Ground-state bootstrap of a double well coupled to two harmonic modes

On the whole of ℝ³, with ħ = 1, H = ½(p_x² + p_y² + p_z²) + V and
  V = 0.5(x² − 1)² + (y − x)² + 0.5(z − x/2)².
Bound the ground energy E₀ on both sides.

Bounds, including derived ones, are rounded outwards (lower ones down, upper ones up). Widths, growth factors and percentages come from the printed numbers, and keep two significant digits.

Expanded, V = 0.5x⁴ + 0.125x² − 2xy − 0.5xz + y² + 0.5z² + 0.5. The ground state is invariant under (x, y, z) → (−x, −y, −z). The partial derivatives of V are
  V_x = 2x³ + 0.25x − 2y − 0.5z
  V_y = −2x + 2y
  V_z = −0.5x + z
Stationarity, ⟨[H, O]⟩ = 0, gives
  O = xp_x: ⟨p_x²⟩ = 2⟨x⁴⟩ + 0.25⟨x²⟩ − 2⟨xy⟩ − 0.5⟨xz⟩
  O = yp_y: ⟨p_y²⟩ = −2⟨xy⟩ + 2⟨y²⟩
  O = zp_z: ⟨p_z²⟩ = −0.5⟨xz⟩ + ⟨z²⟩
  O = xp_y − yp_x: −2⟨x³y⟩ − 2⟨x²⟩ + 1.75⟨xy⟩ + 2⟨y²⟩ + 0.5⟨yz⟩ = 0
  O = xp_z − zp_x: −2⟨x³z⟩ − 0.5⟨x²⟩ + 0.75⟨xz⟩ + 2⟨yz⟩ + 0.5⟨z²⟩ = 0
So E₀ = ⟨ε⟩, with ε = 1.5x⁴ + 0.25x² − 4xy − xz + 2y² + z² + 0.5.

Every state has ⟨O†O⟩ ≥ 0, and the ground state also has ⟨O†[H, O]⟩ ≥ 0, as O cannot lower its energy. For O = ∂_x + W, with a polynomial W, these are ⟨P⟩ ≥ 0 and ⟨N⟩ ≥ 0, where
  P = xV_x + W² − W_x, N = ½V_xx − 2WV_x + 0.5|∇W|², and likewise in the other variables.

From below:
  O = ∂_x + 1.2x − 0.8y − 0.3z: P₁ = 2x⁴ + 1.69x² − 3.92xy − 1.22xz + 0.64y² + 0.48yz + 0.09z² − 1.2
  O = ∂_y − 0.8x + 1.1y − 0.1z: P₂ = 0.64x² − 3.76xy + 0.16xz + 3.21y² − 0.22yz + 0.01z² − 1.1
  O = ∂_z − 0.3x − 0.1y + 0.9z: P₃ = 0.09x² + 0.06xy − 1.04xz + 0.01y² − 0.18yz + 1.81z² − 0.9
  ε − 0.5P₁ − 0.5P₂ − 0.5P₃ = 0.5x⁴ − 0.96x² − 0.19xy + 0.05xz + 0.07y² − 0.04yz + 0.045z² + 2.1
This equals 1.49 + Σ vᵀGv, where the positive pivots of G's Gaussian elimination show that it is a sum of squares:
  v = (x², 1), G = [0.5, −0.545; −0.545, 0.61], pivots ≈ 0.50, 0.016
  v = (z, y, x), G = [0.045, −0.02, 0.025; −0.02, 0.07, −0.095; 0.025, −0.095, 0.13], pivots ≈ 0.045, 0.061, 9.5×10⁻⁴
Hence E₀ ≥ 1.49.

Give weight 1 to x and weight 2 to y, z and each momentum. Both conditions, for all O up to a total weight, and stationarity, for products of two such O, form a semidefinite program in the moments. Its least and greatest ⟨H⟩ bound E₀, and its duals are checked exactly. The width between the bounds is relative to the zero-point energy, E₀ − min V ≈ 2.01.

constraints | free moments | lower | upper | width | seconds
⟨V⟩ with position moments only | 7 | 0 | none | — | 0.02
weight 2, without ⟨O†[H, O]⟩ ≥ 0 | 6 | 1.60 | none | — | 0.02
weight 2 (8 operators) | 6 | 1.60 | 2.14 | 0.27 | 0.04
weight 3 (14 operators) | 15 | 1.986 | 2.12 | 0.067 | 0.07
weight 4 (35 operators) | 31 | 2.00842 | 2.00894 | 2.6×10⁻⁴ | 0.2
weight 5 (56 operators) | 69 | 2.0085540 | 2.0085562 | 1.1×10⁻⁶ | 1
weight 6 (112 operators) | 107 | 2.00855507 | 2.00855508 | 5.0×10⁻⁹ | 12

Trial states give E₀ ≤ 2.28 (Hartree product) and E₀ ≤ 2.00855508 (24 oscillator states a variable). The bootstrap's upper bound passes the first at weight 2.

With constraints left out at weight 4, each bound's distance from the opposite end of the best interval, [2.00855507, 2.00855508], grows by the factor in brackets:

restriction | lower | upper
no O above weight 2 mixes variables | 2.0041 (×33) | 2.078 (×180)
⟨O†O⟩ only without momenta | 1.67 (×2500) | 2.063 (×140)
⟨O†[H, O]⟩ ≥ 0 only to weight 3, stationarity kept | 1.986 (×170) | 2.12 (×290)
⟨O†O⟩ only to weight 3 | 2.0074 (×8.6) | 2.021 (×32)
no O of weight 4 acts on y | 2.0069 (×12) | 2.0134 (×13)

The same constraints bound other means. The further columns are uncertified.

mean of | certified at weight 4 | a loose optimum at weight 2, without ⟨O†[H, O]⟩ ≥ 0 | Hartree product state
x² | [0.5615, 0.5629] | 1.06 | 0.47
y² | [0.6730, 0.6745] | 1.13 | 0.52
z² | [0.56863, 0.56897] | 0.68 | 0.54
xy | [0.3747, 0.3762] | 0.85 | 0.17
yz | [0.14730, 0.14797] | 0.37 | 0.084
xz | [0.16734, 0.16802] | 0.40 | 0.084
x⁴ | [0.7465, 0.7485] | 1.13 | 0.55
p_x² | [0.8001, 0.8014] | 0.63 | 0.84

The covariance of x and y is in [0.3747, 0.3762], so they are correlated. The variance of y is at least 0.673, so the dipole sum rule makes its polarizability at least 4 × 0.673² ≥ 1.811. A Gaussian with variances 0.33, 0.35 and 0.5 gives E₀ ≤ 2.291, above the best upper bound by 14% of the zero-point energy.